The spin of six strongly repelling electrons on a seven-site cluster with 15 bonds

The seven sites have one orbital each, and the 15 bonds are 1–2–…–7, 1–4, 1–5, 1–7, 2–7, 3–5, 3–6, 3–7, 4–7 and 5–7. The Hamiltonian is H = −Σ tᵢⱼhᵢⱼ + U Σ nᵢ↑nᵢ↓, where hᵢⱼ = Σσ (c†ᵢσ cⱼσ + h.c.) hops along a bond. The hopping tᵢⱼ is −2 on 3–5, and −1 on the other bonds.

This finite Hubbard model holds six electrons, and E(S) is its lowest energy with total spin S. Which spin does the ground state have at large U, and from which U on can that be proved?

Each U that suffices for the proof is rounded up, as are bounds marked ≤, and any U up to which a trial state wins is rounded down. Ratios and percentages come from the printed numbers.

The one-electron levels are −2.6943, −1.7324, −1, −0.5101, 0.1977, 0.8731 and 4.8660. The fully polarized state fills the lowest six, for an energy of −4.8660 at any U. There is one hole, and the product of the matrix elements −t is positive around every loop, so Nagaoka's theorem puts that state among the lowest at U = ∞. Let T be the hopping, P project on states with no doubly occupied site, and Q = 1 − P. At U = ∞ only PTP is left.

S | multiplets in P | in Q | lowest of T | lowest of PTP
0 | 35 | 455 | −10.8534 | −3.9687
1 | 63 | 525 | −10.3635 | −4.3981
2 | 35 | 105 | −8.4334 | −4.6639
3 | 7 | 0 | −4.8660 | −4.8660

The septet wins at U = ∞, and since that state feels no repulsion, its energy E* ≈ −4.8660 is an upper bound at every U. For another spin, let γ be the height of PTP above E*, and κ the depth of T below E*, so that Q(H − E*)Q ≥ U − κ. With B = QTP, the Schur complement shows that this spin lies above E* once U > κ + ‖B(PTP − E*)⁻¹B†‖, and more crudely once U > κ + ‖B‖²/γ. For S = 2 the crude value is about 3.5674 + 27.79/0.2021. Keeping all of QHQ gives the exact U at which the spin passes E*. Each value is rounded up and verified (0.3 s in all), and covers every larger U.

S | κ | γ | ‖B‖² | U that suffices: crude | with the resolvent | with all of QHQ
0 | 5.9874 | 0.8973 | 37.96 | 48.3 | 23.1 | 15.4
1 | 5.4975 | 0.4679 | 36.58 | 83.7 | 27.3 | 20.3
2 | 3.5674 | 0.2021 | 27.79 | 142 | 31.5 | 26.4

So the ground state is a septet for every U ≥ 26.4. The crude test asks for 5.4 times that, and the resolvent for 1.19 times. Trial states show where full polarization fails. Moving the top electron to the lowest orbital with its spin reversed gains 3.5674, and costs U times the double occupancy Σ⟨nᵢ↑⟩⟨nᵢ↓⟩ = 0.578×0.153 + 0.719×0.156 + 0.688×0.368 + 0.854×0.040 + 0.700×0.276 + 0.674×0.003 + 0.787×0.004 ≈ 0.686. A Gutzwiller factor g on the doubly occupied amplitudes trades one for the other.

g | ⟨T⟩ − E* ≤ | double occupancy ≤ | beats E* for U <
1 | −3.5673 | 0.68646 | 5.19
0.7 | −3.3301 | 0.51756 | 6.43
0.5 | −2.6846 | 0.35373 | 7.58
0.3 | −1.3308 | 0.16461 | 8.08
0.2 | −0.3521 | 0.08053 | 4.37
0.1 | 0.7635 | 0.02143 | never

The best state with one reversed spin beats E* up to U = 26.3. The threshold for full polarization therefore lies between 26.3 and 26.4. The table's best Gutzwiller state gets to 31% of the latter. Uncertified values of E(S) − E*, for the spins that depend on U, are:

U | S = 0 | S = 1 | S = 2
1 | −4.676 | −4.379 | −2.921
2 | −3.620 | −3.435 | −2.362
5 | −1.730 | −1.635 | −1.220
10 | −0.480 | −0.535 | −0.450
20 | 0.206 | −0.005 | −0.074
50 | 0.619 | 0.279 | 0.100
100 | 0.758 | 0.374 | 0.152

Other electron numbers N < 7 go the same way.

N | E* | other S | κ | γ | ‖B‖² | U with the resolvent | with all of QHQ
2 | −4.4267 (S = 1) | 0 | 0.9619 | 0.0684 | 26.22 | 34.4 | 29
3 | −5.5706 (S = 1/2) | 3/2 | −0.1439 | 0.1439 | 0.00 | 0 | 0
4 | −6.1694 (S = 0) | 1 | 1.9516 | 0.0467 | 28.95 | 113 | 108
4 | the same | 2 | −0.2326 | 0.2326 | 0.00 | 0 | 0
5 | −5.9412 (S = 3/2) | 1/2 | 3.9122 | 0.1446 | 36.40 | 61.7 | 55.2
5 | the same | 5/2 | −0.2021 | 0.2021 | 0.00 | 0 | 0